A wire network of eight cells at flux 1/8 per square

· · 1 2 ·
3 4 5 6 ·
7 4 5 8 8
7 7 8 8 ·

Equal digits mark the unit squares of one cell, and thin wires follow the cells' outlines. With f = 1/8 flux quanta per square, bound the lowest eigenvalue λ of (−i d/ds − a)², where a is the vector potential along a wire and junctions are Kirchhoff. In a superconductor, λ sets the Little–Parks shift of Tc.

Bounds are rounded outwards (lower ones down, upper ones up). Percentages come from the printed bounds.

From the picture's lower left corner, the junctions are at A(3, 4), B(1, 3), C(2, 3), D(3, 3), E(4, 3), F(0, 2), G(1, 2), H(3, 2), I(4, 2), J(2, 1), K(2, 0). A ring of length P whose flux is δ from an integer costs at least (2πδ/P)². Share out each wire's kinetic energy among rings:

cells enclosed | wires | P | flux | level | share | share×level ≥
1 | AC AD CD | 4 | 1/8 | π²/256 | 1/5 | 0.0077
2 | AD AE DE | 4 | 1/8 | π²/256 | 1/5 | 0.0077
7 | FG FK GJ JK | 8 | 3/8 | 9π²/1024 | 1/5 | 0.0173
8 | HI HJ IK JK | 10 | 1/2 | π²/100 | 2/5 | 0.0394
1, 2 | AC AE CD DE | 6 | 1/4 | π²/144 | 1/10 | 0.0068
1, 5 | AC AD CJ DH HJ | 8 | 3/8 | 9π²/1024 | 1/10 | 0.0086
2, 6 | AD AE DH EI HI | 6 | 1/4 | π²/144 | 1/5 | 0.0137
3, 4 | BC BF CJ FG GJ | 8 | 3/8 | 9π²/1024 | 3/10 | 0.0260
3, 7 | BF BG FK GJ JK | 10 | 1/2 | π²/100 | 3/10 | 0.0296
4, 5 | BC BG CD DH GJ HJ | 8 | 1/2 | π²/64 | 1/10 | 0.0154
1, 2, 5 | AC AE CJ DE DH HJ | 10 | 1/2 | π²/100 | 1/5 | 0.0197
1, 2, 6 | AC AE CD DH EI HI | 8 | 3/8 | 9π²/1024 | 1/10 | 0.0086
1, 5, 6 | AC AD CJ DE EI HI HJ | 10 | 1/2 | π²/100 | 1/10 | 0.0098
2, 5, 6 | AD AE CD CJ EI HI HJ | 10 | 1/2 | π²/100 | 1/10 | 0.0098
4, 5, 6, 7, 8 | BC BG CD DE EI FG FK IK | 16 | 3/2 | π²/256 | 2/5 | 0.0154
1, 3, 4, 5, 7, 8 | AC AD BC BF DH FK HI IK | 18 | 13/8 | π²/576 | 1/10 | 0.0017
1, 2, 3, 4, 5, 6, 8 | AC AE BC BF EI FG GJ IK JK | 18 | 3/2 | π²/324 | 1/10 | 0.0030

No wire's shares may exceed 1 in all, and each wire collects share×level from every ring through it. The phase θ is for later.

wire | cells beside it | ℓ | θ = 2πf∫x dy | share used | cost per probability
AC | 1 | 2 | −π/2 | 1 | 0.0077 + 0.0068 + 0.0086 + 0.0197 + 0.0086 + 0.0098 + 0.0017 + 0.0030 = 0.0659
AD | 1, 2 | 1 | −3π/4 | 1 | 0.0077 + 0.0077 + 0.0086 + 0.0137 + 0.0098 + 0.0098 + 0.0017 = 0.0590
AE | 2 | 2 | −π | 1 | 0.0077 + 0.0068 + 0.0137 + 0.0197 + 0.0086 + 0.0098 + 0.0030 = 0.0693
BC | 4 | 1 | 0 | 1 | 0.0260 + 0.0154 + 0.0154 + 0.0017 + 0.0030 = 0.0615
BF | 3 | 2 | 0 | 4/5 | 0.0260 + 0.0296 + 0.0017 + 0.0030 = 0.0603
BG | 3, 4 | 1 | −π/4 | 4/5 | 0.0296 + 0.0154 + 0.0154 = 0.0604
CD | 1, 5 | 1 | 0 | 1 | 0.0077 + 0.0068 + 0.0154 + 0.0086 + 0.0098 + 0.0154 = 0.0637
CJ | 4, 5 | 2 | −π | 4/5 | 0.0086 + 0.0260 + 0.0197 + 0.0098 + 0.0098 = 0.0739
DE | 2, 6 | 1 | 0 | 1 | 0.0077 + 0.0068 + 0.0197 + 0.0098 + 0.0154 = 0.0594
DH | 5, 6 | 1 | −3π/4 | 4/5 | 0.0086 + 0.0137 + 0.0154 + 0.0197 + 0.0086 + 0.0017 = 0.0677
EI | 6 | 1 | −π | 1 | 0.0137 + 0.0086 + 0.0098 + 0.0098 + 0.0154 + 0.0030 = 0.0603
FG | 3, 7 | 1 | 0 | 1 | 0.0173 + 0.0260 + 0.0154 + 0.0030 = 0.0617
FK | 7 | 4 | 0 | 1 | 0.0173 + 0.0296 + 0.0154 + 0.0017 = 0.0640
GJ | 4, 7 | 2 | −π/4 | 1 | 0.0173 + 0.0260 + 0.0296 + 0.0154 + 0.0030 = 0.0913
HI | 6, 8 | 1 | 0 | 1 | 0.0394 + 0.0137 + 0.0086 + 0.0098 + 0.0098 + 0.0017 = 0.0830
HJ | 5, 8 | 2 | −3π/4 | 1 | 0.0394 + 0.0086 + 0.0154 + 0.0197 + 0.0098 + 0.0098 = 0.1027
IK | 8 | 6 | −9π/4 | 1 | 0.0394 + 0.0154 + 0.0017 + 0.0030 = 0.0595
JK | 7, 8 | 1 | −π/2 | 1 | 0.0173 + 0.0394 + 0.0296 + 0.0030 = 0.0893

The cheapest wire bounds the whole, so λ ≥ 0.0590, set by AD. From above, London's trial state has constant modulus. If its phase winds (0, 0, 0, 0, 0, 0, 1, 1) times around the cells, its loop currents 2πj obey Kirchhoff's equations, with lengths as resistances and winding − flux as the source:

4j₁ − j₂ − j₅ = −1/8
−j₁ + 4j₂ − j₆ = −1/8
4j₃ − j₄ − j₇ = −1/8
−j₃ + 6j₄ − 2j₅ − 2j₇ = −1/4
−j₁ − 2j₄ + 6j₅ − j₆ − 2j₈ = −1/4
−j₂ − j₅ + 4j₆ − j₈ = −1/8
−j₃ − 2j₄ + 8j₇ − j₈ = 1 − 3/8
−2j₅ − j₆ − j₇ + 10j₈ = 1 − 1/2

Thus j ≈ (−0.0616, −0.0596, −0.0248, −0.0434, −0.0619, −0.0518, 0.0691, 0.0393), and Σj×(right side) ≈ 0.1139. Times 4π², over the total length 32, this gives λ ≤ 0.1406. The windings (0, 0, 0, 0, 0, 0, 0, 1) give the next-lowest value, 0.1594.

Solving on each wire gives an exact count. The levels below k² number Σ⌊kℓ/π⌋ plus the negative pivots of the Hermitian matrix with diagonal Σ cot kℓ and off-diagonals −Σexp(iθ)/sin kℓ.

Here every kℓ is below π, so only the pivots count.

k | pivots, A to K | count
0.3225 | 5.65, 7.31, 6.79, 8.01, 4.82, 4.12, 1.95, 5.34, 0.636, 4.57, 0.0027 | 0
0.3226 | 5.65, 7.31, 6.79, 8.00, 4.82, 4.12, 1.95, 5.34, 0.633, 4.57, −0.0037 | 1

The count gives 0.104006 ≤ λ ≤ 0.104071. The rings reach 57% of that upper bound, and London's exceeds it by 35%.

The three methods at this and other fields:

flux f | rings' bound, best shares | λ | London's bound | windings
1/12 | 0.0420 | 0.0797 to 0.0798 | 0.0954 | (0, 0, 0, 0, 0, 0, 0, 1)
1/8 | 0.0618 | 0.104006 to 0.104071 | 0.141 | (0, 0, 0, 0, 0, 0, 1, 1)
1/6 | 0.0454 | 0.104 to 0.105 | 0.168 | (0, 0, 0, 1, 0, 0, 0, 1)
1/4 | 0.0494 | 0.0942 to 0.0943 | 0.180 | (0, 0, 0, 0, 1, 0, 1, 1)
1/3 | 0.0304 | 0.100 to 0.101 | 0.233 | (0, 0, 0, 1, 1, 0, 1, 1)
5/12 | 0.0457 | 0.111 to 0.112 | 0.237 | (0, 1, 0, 1, 1, 0, 1, 2)
1/2 | 0.0593 | 0.104 to 0.105 | 0.294 | (0, 1, 0, 1, 1, 0, 2, 2)